Casimir bounds for Cr₆Ni as a vertex-sharing double cubane

Sites 1, 2, 3, 5, 6, 7 are Cr³⁺ (s = 3/2); site 4 is Ni²⁺ (s = 1). H = Σ J Sᵢ·Sⱼ over 12 bonds (model values, cm⁻¹):
J = 12 on 1–2, 1–3, 2–3, 5–6, 5–7, 6–7
J = 8 on 1–4, 2–4, 3–4, 4–5, 4–6, 4–7
Bound E₀, the lowest of its 12,288 energies, by splitting H into solvable pieces.

Bounds are rounded outwards (lower ones down, upper ones up). Gaps come from the printed bounds.

If H is a sum of pieces, E₀ is at least the sum of their lowest eigenvalues. S(A) sums the spins on the sites A, so S(A)² = Σ s(s+1) + 2Σ Sᵢ·Sⱼ. Two such spins of sizes a and b, coupled to c (written a ⊗ b → c), have S(A)·S(B) = [c(c+1) − a(a+1) − b(b+1)]/2. Images are under the 72 symmetries generated by (2 3), (6 7), (5 6), (1 2) and (1 5)(2 6)(3 7).

Minimizing each bond, E₀ ≥ −6×12×(3/2)×(3/2 + 1) − 6×8×1×(3/2 + 1) = −390. That would need S₄·S(1,2,3,5,6,7) = −6×2.5 = −15, below its minimum −10.

A star is a site with some of its neighbours. A linear program shares the couplings among stars:
  2 S₄·S(1,2,3,5,6,7) ≥ −2×1×(9 + 1) = −20
  6 S₁·S(2,3,4) ≥ −6×(3/2)×(4 + 1) = −45; likewise S₂·S(1,3,4), S₃·S(1,2,4), S₅·S(4,6,7), S₆·S(4,5,7) and S₇·S(4,5,6)
Pairs in several pieces get their full J: 2×6 = 12 on 1–2; 6 + 2 = 8 on 1–4 (and pairs equivalent by symmetry). So E₀ ≥ −20 − 6×45 = −290. No weights do better: ⟨Sᵢ·Sⱼ⟩ = −35/12 on 1–2, 1–3, 2–3, 5–6, 5–7, 6–7; −5/3 on 1–4, 2–4, 3–4, 4–5, 4–6, 4–7 obeys all such inequalities at this energy. But it makes S(1,2,3,4)² = 13.25 + 2×(−3×35/12 − 3×5/3) = −14.25, below its minimum 0.75.

Adding triangles and tetrahedra:
  4 S(1,2,3,4)² ≥ 4×(1/2)×(3/2) = 3; likewise S(4,5,6,7)²
  2 S(1,2,3)² ≥ 2×(1/2)×(3/2) = 1.5; likewise S(5,6,7)²
Pairs in several pieces get their full J: 8 + 4 = 12 on 1–2 (and pairs equivalent by symmetry). Subtract the squares' s(s+1) terms, 36×3.75 + 8×2 = 151. So E₀ ≥ 2×3 + 2×1.5 − 151 = −142.

Any state's mean energy bounds E₀ from above. A collinear state with 2, 4, 5 down frustrates 1–3, 2–4, 4–5, 6–7 and gives −4×27 − 4×12 + 2×12 + 2×27 = −78. In a coupled state Sᵢ acts as gᵢS(A) (projection theorem), with g = 1 at first. Joining A to B adds the energy K times the product S(A)·S(B), where K = Σ J gᵢgⱼ over the bonds between them:
  S₆ with S₇, 3/2 ⊗ 3/2 → 1: product (2 − 3.75 − 3.75)/2 = −2.75, K = 12, energy −33; g scales by 1/2 and 1/2.
  S₁ with S₂, 3/2 ⊗ 3/2 → 1: product (2 − 3.75 − 3.75)/2 = −2.75, K = 12, energy −33; g scales by 1/2 and 1/2.
  S₅ with S(6,7), 3/2 ⊗ 1 → 1/2: product (0.75 − 3.75 − 2)/2 = −2.5, K = 2×12×(1/2) = 12, energy −30; g scales by (3.75 − 2.5)/0.75 = 5/3 and −2/3.
  S₄ with S(5,6,7), 1 ⊗ 1/2 → 1/2: product (0.75 − 2 − 0.75)/2 = −1, K = 8×(5/3) + 2×8×(−1/3) = 8, energy −8; g scales by (2 − 1)/0.75 = 4/3 and −1/3.
  S(1,2) with S(4,5,6,7), 1 ⊗ 1/2 → 3/2: product (3.75 − 2 − 0.75)/2 = 0.5, K = 2×8×(1/2)×(4/3) = 32/3, energy 16/3; g scales by (2 + 0.5)/3.75 = 2/3 and 1/3.
  S(1,2,4,5,6,7) with S₃, 3/2 ⊗ 3/2 → 0: product (0 − 3.75 − 3.75)/2 = −3.75, K = 2×12×(1/3) + 8×(4/9) = 104/9, energy −130/3.
So E₀ ≤ −2×33 − 30 − 8 + 16/3 − 130/3 = −142, with S = 0.

method | certified E₀ | relative gap to −142.00
12 bonds | ≥ −390.00 | 175%
+ 81 stars | ≥ −290.00 | 104%
+ 10 triangles and tetrahedra | ≥ −142.00 | 0
SDP, ⟨O†O⟩ ≥ 0 for O linear in the spins (3 moments, <0.1 s) | ≥ −145.67 | 2.6%
SDP, O quadratic (19 moments, <0.1 s) | ≥ −142.0001 | <0.001%
collinear | ≤ −78.00 | 45%
coupled | ≤ −142.00 | 0

The bounds meet: E₀ = −142 cm⁻¹ exactly, and the coupled state minimizes every piece of the last split at once.